The order of the low levels of HeH₃³⁺ (centred triangle, R = 1 bohr)

Two electrons move in the continuum around fixed nuclei: H(1), H(2) and H(3) form an equilateral triangle, at a distance R from He at its centre, where R = 1. In atomic units Ĥ = h₁ + h₂ + 1/r₁₂, with h = −∇²/2 − 2/r_He − 1/r_H(1) − 1/r_H(2) − 1/r_H(3). Energies omit the nuclear repulsion, 3·2/1 + 3·1/1.732 ≈ 7.732. The point group is D3h, with He at (0, 0, 0), H(1) at (1.00, 0, 0), H(2) at (−0.50, 0.87, 0) and H(3) at (−0.50, −0.87, 0). Levels are numbered 1¹A₁′, 2¹A₁′, … in each sector. How much of their order can be proved?

Bounds are rounded outwards (lower ones down, upper ones up). Gaps come from the printed numbers.

The states of h below −0.59 are counted by the eigenvalues above 1 of its Birman–Schwinger kernel. Expanding that in 2024 Sturmians, with a bound on the rest, shows that eigenvalue number 31 is at most 0.94, so there are only 30: 7×a₁′ + 6×e′ + 4×a₂″ + 3×e″ + a₂′. Gaussian orbitals |i⟩ approximate those, and 2×e′ + 2×a₁′ + e″ + a₂″ more allow for correlation. Bounds on their residuals prove h ≥ Σ eᵢ|i⟩⟨i| − 0.59(1 − P), where P projects on all 39. These are the main ones used below, with their radius about the centre of charge, their mean inverse distance from each kind of centre (which shows where they sit) and their e:

orbital | √⟨r²⟩ | ⟨1/r_He⟩ | ⟨1/r_H(1)⟩ | e
1a₁′ | 0.761 | 2.14 | 1.00 | −4.922
1e′ | 1.36 | 0.92 | 0.93 | −2.736
1a₂″ | 1.53 | 0.85 | 0.67 | −2.239
2a₁′ | 1.88 | 0.98 | 0.65 | −2.074
2e′ | 2.2 | 0.56 | 0.58 | −1.453
3a₁′ | 2.4 | 0.52 | 0.50 | −1.322
1e″ | 2.4 | 0.50 | 0.48 | −1.305
3e′ | 3.1 | 0.45 | 0.43 | −1.232
2a₂″ | 3.3 | 0.44 | 0.37 | −1.122
4a₁′ | 3.7 | 0.47 | 0.36 | −1.059

Without repulsion a configuration has its bare energy, the sum of its e. A state with an electron outside P is only known to lie above −4.922 − 0.59 = −5.512, a ceiling on every bound from these orbitals. Bazley's projection restores part of the repulsion: by Cauchy–Schwarz, 1/r₁₂ is at least the operator that is (Q r₁₂ Q)⁻¹ on a set Q of configurations and 0 elsewhere, so that replacement lowers every level. Here Q holds all 1521 products, and the true Ĥ in the same space gives upper bounds (39 s). Each gap is relative to the level's distance below the one-electron ion at −4.921.

level | leading configuration (uncertified) | its bare energy | lower | upper | gap
1¹A₁′ | (1a₁′)² 97% | −4.922 − 4.922 = −9.844 | −8.652 | −8.579 | 2.0%
1³E′ | 1a₁′ 1e′ 98% | −4.922 − 2.736 = −7.658 | −6.959 | −6.946 | 0.64%
1¹E′ | 1a₁′ 1e′ 95% | −4.922 − 2.736 = −7.658 | −6.793 | −6.749 | 2.4%
1³A₂″ | 1a₁′ 1a₂″ 97% | −4.922 − 2.239 = −7.161 | −6.506 | −6.494 | 0.76%
1³A₁′ | 1a₁′ 2a₁′ 97% | −4.922 − 2.074 = −6.996 | −6.426 | −6.415 | 0.74%
1¹A₂″ | 1a₁′ 1a₂″ 93% | −4.922 − 2.239 = −7.161 | −6.410 | −6.380 | 2.1%
2¹A₁′ | 1a₁′ 2a₁′ 87% | −4.922 − 2.074 = −6.996 | −6.302 | −6.255 | 3.5%
2³E′ | 1a₁′ 2e′ 92% | −4.922 − 1.453 = −6.375 | −5.889 | −5.873 | 1.7%
2¹E′ | 1a₁′ 2e′ 91% | −4.922 − 1.453 = −6.375 | −5.884 | −5.866 | 1.9%
2³A₁′ | 1a₁′ 3a₁′ 92% | −4.922 − 1.322 = −6.244 | −5.797 | −5.780 | 2.0%
3¹A₁′ | 1a₁′ 3a₁′ 90% | −4.922 − 1.322 = −6.244 | −5.793 | −5.773 | 2.3%
1³E″ | 1a₁′ 1e″ 93% | −4.922 − 1.305 = −6.227 | −5.787 | −5.773 | 1.6%
1¹E″ | 1a₁′ 1e″ 92% | −4.922 − 1.305 = −6.227 | −5.784 | −5.769 | 1.8%
3³E′ | 1a₁′ 3e′ 91% | −4.922 − 1.232 = −6.154 | −5.776 | −5.764 | 1.4%
3¹E′ | 1a₁′ 3e′ 84% | −4.922 − 1.232 = −6.154 | −5.749 | −5.727 | 2.7%
2³A₂″ | 1a₁′ 2a₂″ 89% | −4.922 − 1.122 = −6.044 | −5.687 | −5.677 | 1.3%
2¹A₂″ | 1a₁′ 2a₂″ 80% | −4.922 − 1.122 = −6.044 | −5.661 | −5.642 | 2.6%
3³A₁′ | 1a₁′ 4a₁′ 89% | −4.922 − 1.059 = −5.981 | −5.655 | −5.644 | 1.5%
4¹A₁′ | 1a₁′ 4a₁′ 73% | −4.922 − 1.059 = −5.981 | −5.623 | −5.596 | 4.0%

The same calculation puts every other level at −5.512 or above, so exactly 6·1 + 4·2 + 5·3 + 4·6 = 53 states lie lower, counting each level's spin and spatial degeneracy. The proved order is 1¹A₁′ < 1³E′ < 1¹E′ < 1³A₂″ < 1³A₁′ < 1¹A₂″ < 2¹A₁′ < {2³E′, 2¹E′} < {2³A₁′, 3¹A₁′, 1³E″, 1¹E″, 3³E′} < 3¹E′ < 2³A₂″ < {2¹A₂″, 3³A₁′} < 4¹A₁′, with chains of overlapping enclosures in braces. Within braces, 2³A₁′ lies below 3³E′. Repulsion puts 1³A₁′ below 1¹A₂″, although 1a₁′ 2a₁′ starts 0.165 above 1a₁′ 1a₂″.

Separate Temple–Lehmann bounds with correlated Gaussians narrow 1¹A₁′ to [−8.58562702, −8.58561708], 1³E′ to [−6.948176, −6.948041] and 1¹E′ to [−6.756110, −6.755808].

Where one configuration makes up at least half of both a triplet and a singlet of the same symmetry, the best of these enclosures test Hund's rule. The means are those of the pure configuration in each spin:

configuration | levels | ⟨r₁₂⟩ | ⟨1/r₁₂⟩ | singlet − triplet | lower level
1a₁′ 1e′ | 1³E′, 1¹E′ | 1.58, 1.30 | 0.737, 0.996 | [0.191931, 0.192368] | triplet
1a₁′ 1a₂″ | 1³A₂″, 1¹A₂″ | 1.67, 1.49 | 0.701, 0.876 | [0.084, 0.126] | triplet
1a₁′ 2a₁′ | 1³A₁′, 2¹A₁′ | 1.91, 1.83 | 0.611, 0.834 | [0.113, 0.171] | triplet
1a₁′ 2e′ | 2³E′, 2¹E′ | 2.18, 2.16 | 0.540, 0.569 | [−0.011, 0.023] | undecided
1a₁′ 3a₁′ | 2³A₁′, 3¹A₁′ | 2.36, 2.35 | 0.498, 0.517 | [−0.013, 0.024] | undecided
1a₁′ 1e″ | 1³E″, 1¹E″ | 2.39, 2.38 | 0.489, 0.505 | [−0.011, 0.018] | undecided
1a₁′ 3e′ | 3³E′, 3¹E′ | 2.97, 2.94 | 0.411, 0.460 | [0.015, 0.049] | triplet
1a₁′ 2a₂″ | 2³A₂″, 2¹A₂″ | 3.19, 3.17 | 0.391, 0.438 | [0.016, 0.045] | triplet
1a₁′ 4a₁′ | 3³A₁′, 4¹A₁′ | 3.54, 3.53 | 0.355, 0.413 | [0.021, 0.059] | triplet